The transverse-field Ising model on a triangulated polyhedron with 12 vertices, at Γ = 1

With Pauli matrices on 12 sites, H = C − Γ Σ Xᵢ and C = Σ J ZᵢZⱼ over 30 bonds:
J = 2 on 1–2, 1–4, 1–8, 1–9, 2–3, 2–4, 3–4, 3–5, 3–7, 5–6, 5–7, 6–7, 6–10, 6–11, 8–9, 8–12, 9–12, 10–11, 10–12, 11–12
J = 1 on 2–7, 2–8, 4–5, 4–9, 4–10, 5–10, 7–8, 7–11, 8–11, 9–10
Bound the lowest energy E₀.

Bounds are rounded outwards (lower ones down, upper ones up), and the values g(b) are rounded down before they are summed. Errors come from the printed bounds.

C is least, −18, in 24 configurations, such as {2,4,5,7,9,11} down, which frustrates 1–8, 2–4, 2–7, 4–5, 4–9, 5–7, 6–10, 7–11, 8–12, 10–12. So −18 − 12×1 = −30 ≤ E₀ ≤ −18. Give each site half of its bonds' energy, of size at most ½Σ|J|. Xᵢ anticommutes with that, so E₀ ≥ −8×√(1² + 4²) − 4×√(1² + 4.5²) ≥ −51.424. That ignores frustration. Sharing out only 0.1C, and bounding the rest by C's minimum, E₀ ≥ −0.9×18 − 8×√(1² + 0.4²) − 4×√(1² + 0.45²) ≥ −29.203.

No off-diagonal element is positive, so E₀ ≥ min Hψ/ψ over configurations, for any ψ > 0 (Barta). Take ψ = r^(C/2) with r = 0.804. If flipping site i raises C by 2bᵢ, then Hψ/ψ = Σ g(bᵢ) with g(b) = −b/2 − 0.804ᵇ, which is at least −4.641 at b = 9, −4.175 at 8, −3.718 at 7, −3.271 at 6, −2.836 at 5, −2.418 at 4, −2.02 at 3, −1.647 at 2, −1.304 at 1, −1 at 0, −0.744 at −1, −0.547 at −2, −0.425 at −3, −0.394 at −4, −0.477 at −5, −0.703 at −6, −1.105 at −7, −1.728 at −8, −2.624 at −9. The worst configuration at 7 of the 26 values of C:
C | configurations | down spins of the worst | Hψ/ψ
−18 | 24 | {2,4,5,7,9,11} | g(8) + 2g(6) + 2g(4) + 2g(2) + 4g(1) + g(0) ≥ −25.063
−16 | 56 | {2,4,5,9,11} | g(8) + 2g(6) + 3g(4) + 2g(1) + 2g(0) + 2g(−1) ≥ −24.067
−14 | 194 | {2,5,9,11} | 4g(8) + 4g(0) + 4g(−1) ≥ −23.676
−2 | 144 | {2,4,5,8} | g(7) + g(6) + 2g(4) + g(3) + g(2) + g(−1) + g(−2) + 2g(−4) + g(−5) + g(−6) ≥ −18.751
8 | 224 | {3,4,6} | g(8) + g(5) + g(4) + g(2) + g(0) + g(−1) + g(−3) + 2g(−4) + g(−6) + g(−8) + g(−9) ≥ −19.088
16 | 40 | {4,6} | g(9) + g(8) + g(−2) + g(−3) + 4g(−4) + g(−5) + g(−6) + g(−8) + g(−9) ≥ −16.896
50 | 2 | {} | 8g(−8) + 4g(−9) ≥ −24.32
The other 19 values of C give at least −21.581, so Barta's bound is E₀ ≥ −25.063.

The eigenvector certifies −22.28622 ≤ E₀ ≤ −22.28621. It has mean X ≈ 0.57, and weight ≈ 0.40 on the 24 minima of C. Optimized Barta and Rayleigh bounds, with sizes counted after symmetry, and errors from that upper end relative to the 4.28621 that it gains below −18:
  log ψ ∝ C (1 parameter): −25.044 (64%) and −21.553 (17%)
  a weight per bond (5 parameters): −24.488 (51%) and −21.740 (13%)
  + ZᵢZⱼ at distance 2 (12 parameters): −23.174 (21%) and −22.211 (1.8%)
  + all ZᵢZⱼ (13 parameters): −23.146 (20%) and −22.214 (1.7%)
  + any function of each bᵢ (27 parameters, 0.1 s): −22.526 (5.6%) and −22.261 (0.59%)
Minimizing ⟨H⟩ subject only to ⟨O†O⟩ ≥ 0 needs no enumeration. It gives −24.740 (57%; 42 moments) with O spanned by 1 and single Paulis, −24.193 (44%; 124 moments) with bond ZZ too and −22.556 (6.3%; 1026 moments, 2 s) with all bond strings.

The two simple lower bounds at other fields, each retuned, with wC shared out among the sites and the rest bounded by C's minimum:
Γ | w | anticommutation ≥ | r | Barta ≥ | E₀ ≤
0.25 | 0 | −21.00 | 0.69 | −19.36 | −18.49
3 | 0.3 | −51.61 | 0.891 | −44.44 | −41.13
10 | 0.9 | −129.99 | 0.9566 | −123.87 | −121.95